Glauber dynamics of a lattice gas on the dice lattice

Every site of the dice lattice (each hub site has 6 neighbours; each rim site has 3 neighbours) has a particle (●) or none (○). A configuration's weight has a factor 1/4 per bond with both ends occupied and 3 per particle on rim sites. At rate 1 each site is redrawn given the rest. Bound the generator's least nonzero decay rate Δ, for all large periodic systems whose sides are multiples of 6 cells.

All bounds and ranges are rounded outwards (lower limits down, upper ones up). The percentage width comes from the printed bounds.

Dobrushin's bound. A one-site difference between two coupled copies heals at rate 1. It spreads to a neighbour no faster than its influence, the total variation by which it changes that neighbour's law. So Δ ≥ 1 − Σ influence. Throughout, outside neighbours are treated as independent, even if shared or adjacent, which only adds cases. A site's law, as one neighbour (the partner) changes, with one row for each value of its odds:
other neighbours | odds ●:○ without the partner | P(●) if the partner is ●, ○ | influence (decimals rounded up)
hub site:
●●●●● | 1:1024 | 1/4097, 1/1025 | 0.00074
●●●●○ | 1:256 | 1/1025, 1/257 | 0.0030
●●●○○ | 1:64 | 1/257, 1/65 | 192/16705
●●○○○ | 1:16 | 1/65, 1/17 | 48/1105
●○○○○ | 1:4 | 1/17, 1/5 | 12/85
○○○○○ | 1:1 | 1/5, 1/2 | 3/10
rim site:
●● | 3:16 | 3/67, 3/19 | 144/1273
●○ | 3:4 | 3/19, 3/7 | 36/133
○○ | 3:1 | 3/7, 3/4 | 9/28
Here weighting hub and rim sites 3:2 multiplies each term by the neighbour's weight over the site's, and 1 − max(4·9/28, (9/2)·0.3) is −7/20, so it fails.

Pairs. Minus the generator is a sum H of projectors hₓ = 1 − (conditional average over site x), which commute unless adjacent, so H² ≥ H + Σ{h,h′} over bonds. Also {h,h′} ≥ −c(th + h′/t) for any t > 0, with c the two sites' maximal correlation given the rest. The largest distinct values:
their odds without each other | joint weights | c²
1:4, 3:16 | [[3,64], [48,256]] | 2304²/(67·304·51·320) = 0.0160
1:4, 3:4 | [[3,16], [48,64]] | 576²/(19·112·51·80) = 0.0382
1:4, 3:1 | [[3,4], [48,16]] | 144²/(7·64·51·20) = 27/595
1:1, 3:16 | [[3,64], [12,64]] | 576²/(67·76·15·128) = 0.0339
1:1, 3:4 | [[3,16], [12,16]] | 144²/(19·28·15·32) = 54/665
1:1, 3:1 | [[3,4], [12,4]] | 36²/(7·16·15·8) = 27/280
So c ≤ 0.3106. Then weighting hub and rim sites 7:5 multiplies each term by the neighbour's weight over the site's, and 1 − max((30/7)·0.3106, (21/5)·0.3106) is about −0.33, so it fails.

The coefficient of h may depend on the other sites, which h leaves alone. An exact check shows {h,h′} + ah + a′h′ ≥ 0 with these a, listed by the site's odds without its partner, for partner ●, ○:
hub site: 1:1024 → 0.126, −0.004; 1:256 → 0.178, −0.006; 1:64 → 0.224, −0.003; 1:16 → 0.298, 0.011; 1:4 → 0.421, 0.054; 1:1 → 0.613, 0.148
rim site: 3:16 → 0.295, 0.22; 3:4 → 0.332, 0.34; 3:1 → 0.203, 0.295
Over its bonds, a site's a add up, in some of the tightest cases, to −3·0.003 + 3·0.298 = 0.885 amid ●●●○○○ (hub); 4·0.011 + 2·0.421 = 0.886 amid ●●○○○○ (hub); 5·0.054 + 0.613 = 0.883 amid ●○○○○○ (hub); 6·0.148 = 0.888 amid ○○○○○○ (hub); 0.22 + 2·0.332 = 0.884 amid ●●○ (rim); 2·0.34 + 0.203 = 0.883 amid ●○○ (rim); 3·0.295 = 0.885 amid ○○○ (rim). The largest possible sum is 0.888, so Δ ≥ 0.112.

Clusters. A semidefinite program shares the products in H² among the bonds and the connected sets of k sites, so that each set's Σb{h,h′} + Σah is ≥ 0 for every boundary. Then Δ ≥ 1 − Σa, summed over the sets that contain a site.
k | shapes | boundary cases | Δ ≥ (each a constant) | Δ ≥ (each a depends on the neighbours) | unknowns in the latter | seconds
2 | 1 | 18 | fails (≈ −0.32) | 0.117 | 18 | 0.03
3 | 2 | 90 | fails (≈ −0.090) | 0.189 | 61 | 0.2
4 | 4 | 339 | 0.0180 | 0.289 | 136 | 3
Without the positive products of non-neighbours, k = 4 gives 0.146.

Upper bound. Δ ≤ ⟨H²⟩/⟨H⟩ for any test function. Take Σεₓuₓ, with u = 1, 0 on ●, ○ and ε alternating in sign, of size 4:1 on hub and rim sites. With dₓ = hₓuₓ, the ratio is 1 + 2Σ_bonds Re(ε*ε′)⟨dd′⟩/Σ_sites |ε|²⟨d²⟩. Each average lies between its extremes over all boundary conditions of a surrounding patch:
patch | ⟨d²⟩ hub | ⟨d²⟩ rim | ⟨dd′⟩ | Δ ≤
9 sites (0.03 s) | 0.006 to 0.116 | 0.187 to 0.2 | 0.002 to 0.0309 | 0.958
14 sites (0.04 s) | 0.0065 to 0.0192 | 0.188 to 0.199 | 0.00209 to 0.00543 | 0.858
20 sites (0.6 s) | 0.0065 to 0.0125 | 0.188 to 0.193 | 0.00211 to 0.00463 | 0.828
Per cell, the last is 1 + (−48·0.00211)/(16·0.0125 + 2·0.193). So 0.289 ≤ Δ ≤ 0.828, a width of 65% of the upper bound.